Sturmian bounds for H₅⁴⁺ as a piece of the body-centred cubic lattice

Nuclei 1–5, each of charge 1, are fixed at (0,2,0), (1,1,1), (2,0,0), (2,2,0) and (2,2,2), in units of 2.5/√3. An electron in ℝ³, at distances r₁, …, r₅ from them, has H = −½Δ − 1/r₁ − … − 1/r₅ in atomic units. We enclose its ground energy E.

Bounds are rounded outwards (lower ones down, upper ones up), and the ratios Mv/v up for E's lower bound and down for its upper one. Gaps and percentages of −E come from the printed bounds.

The point group C₃v makes the sites within {1,3,5} equivalent. The table gives the distances Rᵢⱼ, the potential of the other charges Zⱼ, and ⟨H⟩ (rounded up) in each nucleus's own 1s orbital. Distances, overlaps and matrices are shown rounded, but used unrounded.
site | to 1 | to 2 | to 3 | to 4 | to 5 | Σ Zⱼ/Rᵢⱼ | 1s energy
1 | 0 | 2.5 | 4.08 | 2.89 | 4.08 | 1.24 | −1.72
2 | 2.5 | 0 | 2.5 | 2.5 | 2.5 | 1.60 | −2.06
4 | 2.89 | 2.5 | 2.89 | 0 | 2.89 | 1.44 | −1.91
Site 2 gives E ≤ −2.06, and merging all 5 units of charge gives E ≥ −12.5.

In the inner product of −½Δ + k²/2, k/rᵢ = Σₙ Pᵢₙ/n, where Pᵢₙ projects on the n² Sturmians of shell n about site i (hydrogen orbitals, all with exponent k). So H ≥ −k²/2 exactly when K = Σ ZᵢPᵢₙ/n is at most k (Birman–Schwinger). Past shell N, replacing 1/n by 1/(N+1) raises K and gives a lower bound on E, while replacing it by 0 gives an upper bound. As Σₙ Pᵢₙ = 1, either leaves a finite matrix.

For N = 1, K ≤ 2.5 + ½Σ ZᵢPᵢ₁, and that sum's nonzero eigenvalues are those of Mᵢⱼ = S(Rᵢⱼ)Zⱼ, with the overlap S(R) = (1+kR)e^(−kR). For a positive v, the top one lies between the least and greatest (Mv)ᵢ/vᵢ (Collatz–Wielandt). At k = 3.05, S(2.5) = 0.0042, S(2.89) = 0.0015 and the rest are under 0.0005. With v = 1 the greatest ratio is 1.017. So K ≤ 2.5 + 1.017/2 ≤ 3.05, and E ≥ −4.65125.
For the upper bound, K ≥ Σ ZᵢPᵢ₁. At k = 1.35, S(2.5) = 0.150, S(2.89) = 0.099 and S(4.08) = 0.026. Here are M, with its columns summed over equivalent sites, and a v:
M | 1,3,5 | 2 | 4 | v | Mv/v
1 | 1.053 | 0.150 | 0.099 | 2 | 1.376
2 | 0.449 | 1 | 0.150 | 3 | 1.399
4 | 0.298 | 0.150 | 1 | 2 | 1.522
So K reaches 1.376 ≥ 1.35, and E ≤ −0.91125.

More shells, with k tuned, give these bounds in interval arithmetic. Only functions invariant under C₃v are needed, as the ground state is positive.
N | functions | tail 5/(N+1) | lower | upper | gap/(−E) | time
1 | 3 | 5/2 | −4.52 | −0.95 | 161% | 20 ms
2 | 10 | 5/3 | −2.82 | −1.40 | 64% | 10 ms
3 | 22 | 5/4 | −2.35 | −1.83 | 23% | 10 ms
4 | 42 | 1 | −2.27 | −2.10 | 7.7% | 20 ms
6 | 110 | 5/7 | −2.231 | −2.198 | 1.5% | 30 ms
8 | 228 | 5/9 | −2.224 | −2.208 | 0.72% | 70 ms
12 | 664 | 5/13 | −2.2195 | −2.2149 | 0.21% | 0.4 s
16 | 1458 | 5/17 | −2.2186 | −2.2164 | 0.099% | 2.1 s
17 | 1725 | 5/18 | −2.2184 | −2.2165 | 0.086% | 3.4 s
From N = 8 to 17 the gap falls like N^−2.8. The upper bound passes site 2's −2.06 by N = 4. An uncertified Ritz calculation in 251 Gaussians gives −2.2177.

A cut only misprices the weight beyond it. Here, uncertified, are the N = 17 trial state's weights ⟨Pᵢₙ⟩ in percent, the Gaussians' ⟨1/rᵢ⟩ = −∂E/∂Zᵢ, and the same derivative of the N = 2 lower bound.
site | n=1 | 2 | 3 | 4 | 5 | 6 | n>6 | ⟨1/rᵢ⟩ | at N=2
1 | 5.1 | 13.0 | 29.5 | 33.6 | 13.0 | 1.2 | 4.6 | 0.431 | 0.895
2 | 40.2 | 32.7 | 18.4 | 5.3 | 1.2 | 0.8 | 1.4 | 0.841 | 1.36
4 | 18.0 | 25.7 | 31.0 | 18.0 | 2.7 | 1.6 | 3.0 | 0.610 | 1.05
So ⟨−½Δ⟩ ≈ −2.218 + 3×0.431 + 0.841 + 0.610 ≈ 0.53. Cutting only some sites from 12 shells to 2 drops the lower bound from −2.220 to −2.565 for {1,3,5} (16% of −E), −2.268 for {4} (2.2%) and −2.239 for {2} (0.86%).

Multiplying every length by t, at N = 12, with the nuclear repulsion U ≥ 3.374/t:
t | E | gap/(−E) | E + U at least
0.25 | [−5.7628, −5.7606] | 0.038% | 7.73
0.5 | [−3.6960, −3.6932] | 0.076% | 3.05
0.75 | [−2.7572, −2.7538] | 0.12% | 1.74
1 | [−2.2195, −2.2149] | 0.21% | 1.15
1.25 | [−1.8724, −1.8661] | 0.34% | 0.826
1.5 | [−1.6323, −1.6235] | 0.54% | 0.617
2 | [−1.332, −1.313] | 1.4% | 0.355
E rises with t (Lieb–Simon), so each row's lower bound holds out to the next, starting from −12.5 at t = 0. That keeps E + U above hydrogen's −0.5 for all t ≤ 2.